Quantum Max Cut on a graph with 6 vertices and 8 edges, with weights

On 6 qubits, hᵢⱼ = (1 − SWAPᵢⱼ)/2 projects on a singlet. Bound the top eigenvalue λ of Σ w hᵢⱼ over the 8 edges:
w = 3 on 5–6
w = 2 on 1–2, 1–3, 3–5, 4–5
w = 1 on 2–3, 3–4, 3–6

Bounds are rounded outwards (lower ones down, upper ones up). Percentages come from the printed bounds, and the share of λ that the matching achieves is rounded down.

Any state's score bounds λ from below. A maximum cut, {1,4,6} | {2,3,5}, misses 2–3, 3–5, and scores 11/2 as a product state. Singlets on the matching 1–2, 3–4, 5–6 leave 1/4 on the other edges, and score 6 + 8/4 = 8.

From above, a star of d edges has Σh ≤ (d+1)/2, so the positive parts of 2⟨h⟩ − 1 form a fractional matching. Its dual, yᵢ + yⱼ ≥ w with y = 3 on {5}, 2 on {1} and 1 on {3} (0 elsewhere), gives λ ≤ (14 + 6)/2 = 10.

Squares of Hermitian operators are nonnegative, and expand by h² = h and {hᵢⱼ, hᵢₖ} = (hᵢⱼ + hᵢₖ − hⱼₖ)/2.
  (9 − 7h₁₂ − 5h₁₃)² = 81 − 59.5h₁₂ − 47.5h₁₃ − 17.5h₂₃, weight 2
  (4 − 2h₁₃ − 3h₃₄)² = 16 − 9h₁₃ − 12h₃₄ − 3h₁₄, weight 3
  (9 − 2h₃₅ − 4h₄₅ − 7h₅₆)² = 81 − 21h₃₅ − 38h₄₅ − 56h₅₆ − 4h₃₄ − 7h₃₆ − 14h₄₆, weight 4
  (3 − 2(h₁₂ + h₁₃ + h₂₃))² = 9 − 6(h₁₂ + h₁₃ + h₂₃), weight 13
  (3 − 2(h₃₄ + h₃₅ + h₄₅))² = 9 − 6(h₃₄ + h₃₅ + h₄₅), weight 8
  (3 − 2(h₃₅ + h₃₆ + h₅₆))² = 9 − 6(h₃₅ + h₃₆ + h₅₆), weight 12
The weighted sum is ≥ 0, with constant 2×81 + 3×16 + 4×81 + 13×9 + 8×9 + 12×9 = 831. Dropping non-edges, each coefficient of −h should reach 100w:
  1–2: 2×59.5 + 13×6 = 197, short by 3
  1–3: 2×47.5 + 3×9 + 13×6 = 200
  2–3: 2×17.5 + 13×6 = 113
  3–4: 3×12 + 4×4 + 8×6 = 100
  3–5: 4×21 + 8×6 + 12×6 = 204
  3–6: 4×7 + 12×6 = 100
  4–5: 4×38 + 8×6 = 200
  5–6: 4×56 + 12×6 = 296, short by 4
Since h ≤ 1, λ ≤ (831 + 7)/100 = 8.38.

Diagonalization certifies 8.25684 ≤ λ ≤ 8.25685. Measured from the lower end, the stars are 21% off and these squares 1.5%. At level k of a hierarchy, a semidefinite program finds the best sum of squares of degree-k polynomials in Paulis or swaps:
  Pauli level 1 (15 moments): λ ≤ 9.8120, 19% off
  swap level 1 (60 moments): λ ≤ 8.2588, 0.024% off
  Pauli level 2 (60 moments): λ ≤ 8.25685, <0.001% off
  swap level 2 (75 moments, 0.2 s): λ ≤ 8.25685, <0.001% off

Total spin 3 scores 0. For each lower total spin S, the top eigenvalue, and its bound from swap level 1 with ⟨hS²⟩ = S(S+1)⟨h⟩ imposed:
  S = 2, irrep [5,1], dimension 6 − 1 = 5: 4.941; bound 4.941
  S = 1, irrep [4,2], dimension 15 − 6 = 9: 7.799; bound 7.837
  S = 0, irrep [3,3], dimension 20 − 15 = 5: 8.257; bound 8.257
Only S = 0 has a bound reaching λ.

By the printed squares alone, the matching achieves 8/8.38 ≥ 95.4% of λ.